Casimir bounds for Fe₁₃ as a pair of 6-rings joined through a linking site

All 13 sites are Fe³⁺ (s = 5/2). H = Σ J Sᵢ·Sⱼ over 14 bonds (model values, cm⁻¹):
J = 10 on 1–2, 1–6, 1–13, 2–3, 3–4, 4–5, 5–6, 7–8, 7–12, 7–13, 8–9, 9–10, 10–11, 11–12
Bound E₀, the lowest of its 1.3×10¹⁰ energies, by splitting H into solvable pieces.

Bounds are rounded outwards (lower ones down, upper ones up). Gaps, the slack and its shares come from the printed numbers.

If H is a sum of pieces, E₀ is at least the sum of their lowest eigenvalues. S(A) sums the spins on the sites A, so S(A)² = Σ s(s+1) + 2Σ Sᵢ·Sⱼ. Two such spins of sizes a and b, coupled to c (written a ⊗ b → c), have S(A)·S(B) = [c(c+1) − a(a+1) − b(b+1)]/2. Images are under the 8 symmetries generated by (8 12)(9 11), (2 6)(3 5) and (1 7)(2 8)(3 9)(4 10)(5 11)(6 12).

Minimizing each bond, E₀ ≥ −14×10×(5/2)×(5/2 + 1) = −1225. That would need S₁·S(2,6,13) = −3×8.75 = −26.25, below its minimum −21.25.

A star is a site with some of its neighbours. A linear program shares the couplings among stars:
  10 S₁·S(2,6,13) ≥ −10×(5/2)×(15/2 + 1) = −212.5; likewise S₇·S(8,12,13)
  10 S₃·S(2,4) ≥ −10×(5/2)×(5 + 1) = −150; likewise S₅·S(4,6), S₉·S(8,10) and S₁₁·S(10,12)
So E₀ ≥ −2×212.5 − 4×150 = −1025.

Any state's mean energy bounds E₀ from above. A collinear state with 2, 4, 6, 8, 10, 12, 13 down satisfies every bond and gives −14×62.5 = −875. In a coupled state Sᵢ acts as gᵢS(A) (projection theorem), with g = 1 at first. Joining A to B adds the energy K times the product S(A)·S(B), where K = Σ J gᵢgⱼ over the bonds between them:
  Align S(2,6) to 5: g = 1/2.
  Align S(3,5) to 5: g = 1/2.
  Align S(8,12) to 5: g = 1/2.
  Align S(9,11) to 5: g = 1/2.
  S(9,11) with S₁₀, 5 ⊗ 5/2 → 5/2: product (8.75 − 30 − 8.75)/2 = −15, K = 2×10×(1/2) = 10, energy −150; g scales by (30 − 15)/8.75 = 12/7 and −5/7.
  S(8,12) with S(9,10,11), 5 ⊗ 5/2 → 5/2: product (8.75 − 30 − 8.75)/2 = −15, K = 2×10×(1/2)×(6/7) = 60/7, energy −900/7; g scales by (30 − 15)/8.75 = 12/7 and −5/7.
  S(8…12) with S₁₃, 5/2 ⊗ 5/2 → 5: product (30 − 8.75 − 8.75)/2 = 6.25, K = 0, energy 0; g scales by 1/2 and 1/2.
  S₇ with S(8…13), 5/2 ⊗ 5 → 5/2: product (8.75 − 8.75 − 30)/2 = −15, K = 2×10×(3/7) + 10×(1/2) = 95/7, energy −1425/7; g scales by (8.75 − 15)/8.75 = −5/7 and 12/7.
  S(2,6) with S(7…13), 5 ⊗ 5/2 → 15/2: product (63.75 − 30 − 8.75)/2 = 12.5, K = 0, energy 0; g scales by (30 + 12.5)/63.75 = 2/3 and 1/3.
  S₁ with S(2,6…13), 5/2 ⊗ 15/2 → 5: product (30 − 8.75 − 63.75)/2 = −21.25, K = 2×10×(1/3) + 10×(2/7) = 200/21, energy −4250/21; g scales by (8.75 − 21.25)/30 = −5/12 and 17/12.
  S(1,2,6…13) with S₄, 5 ⊗ 5/2 → 15/2: product (63.75 − 30 − 8.75)/2 = 12.5, K = 0, energy 0; g scales by (30 + 12.5)/63.75 = 2/3 and 1/3.
  S(1,2,4,6…13) with S(3,5), 15/2 ⊗ 5 → 5/2: product (8.75 − 63.75 − 30)/2 = −42.5, K = 2×10×(17/54)×(1/2) + 2×10×(1/3)×(1/2) = 175/27, energy −14875/54.
So E₀ ≤ −150 − 900/7 − 1425/7 − 4250/21 − 14875/54 < −959.98, with S = 5/2.

method | certified E₀ | relative gap to −995.18
14 bonds | ≥ −1225.00 | 23%
+ 19 stars | ≥ −1025.00 | 3.0%
+ mixtures of S(A)², S(B)², S(A)·S(B) on pairs, ≤ 6 connected sites, stars or bicliques (0.1 s) | ≥ −1025.00 | 3.0%
SDP, ⟨O†O⟩ ≥ 0 for O linear in the spins (23 moments, <0.1 s) | ≥ −1225.01 | 23%
SDP, O quadratic (632 moments, 0.5 s) | ≥ −997.63 | 0.25%
collinear | ≤ −875.00 | 12%
coupled | ≤ −959.98 | 3.5%
matrix-product state (80 multiplets kept, S = 5/2, 3 s) | ≤ −995.18 | 0

Uncertified ⟨Sᵢ·Sⱼ⟩, averaged over images, in the matrix-product state (coupled state in brackets): −6.89 (−6.76) on 1–2, −6.84 (−6.79) on 1–13, −7.33 (−6.56) on 2–3, −7.25 (−7.29) on 3–4. The last split's slack, −995.18 + 1025 = 29.82, divides among its pieces by how far their means in that state (from unrounded correlations) exceed their minima:
piece | mean | minimum | share with images
10 S₃·S(2,4) | −145.74 | −150 | 57%
10 S₁·S(2,6,13) | −206.1 | −212.5 | 43%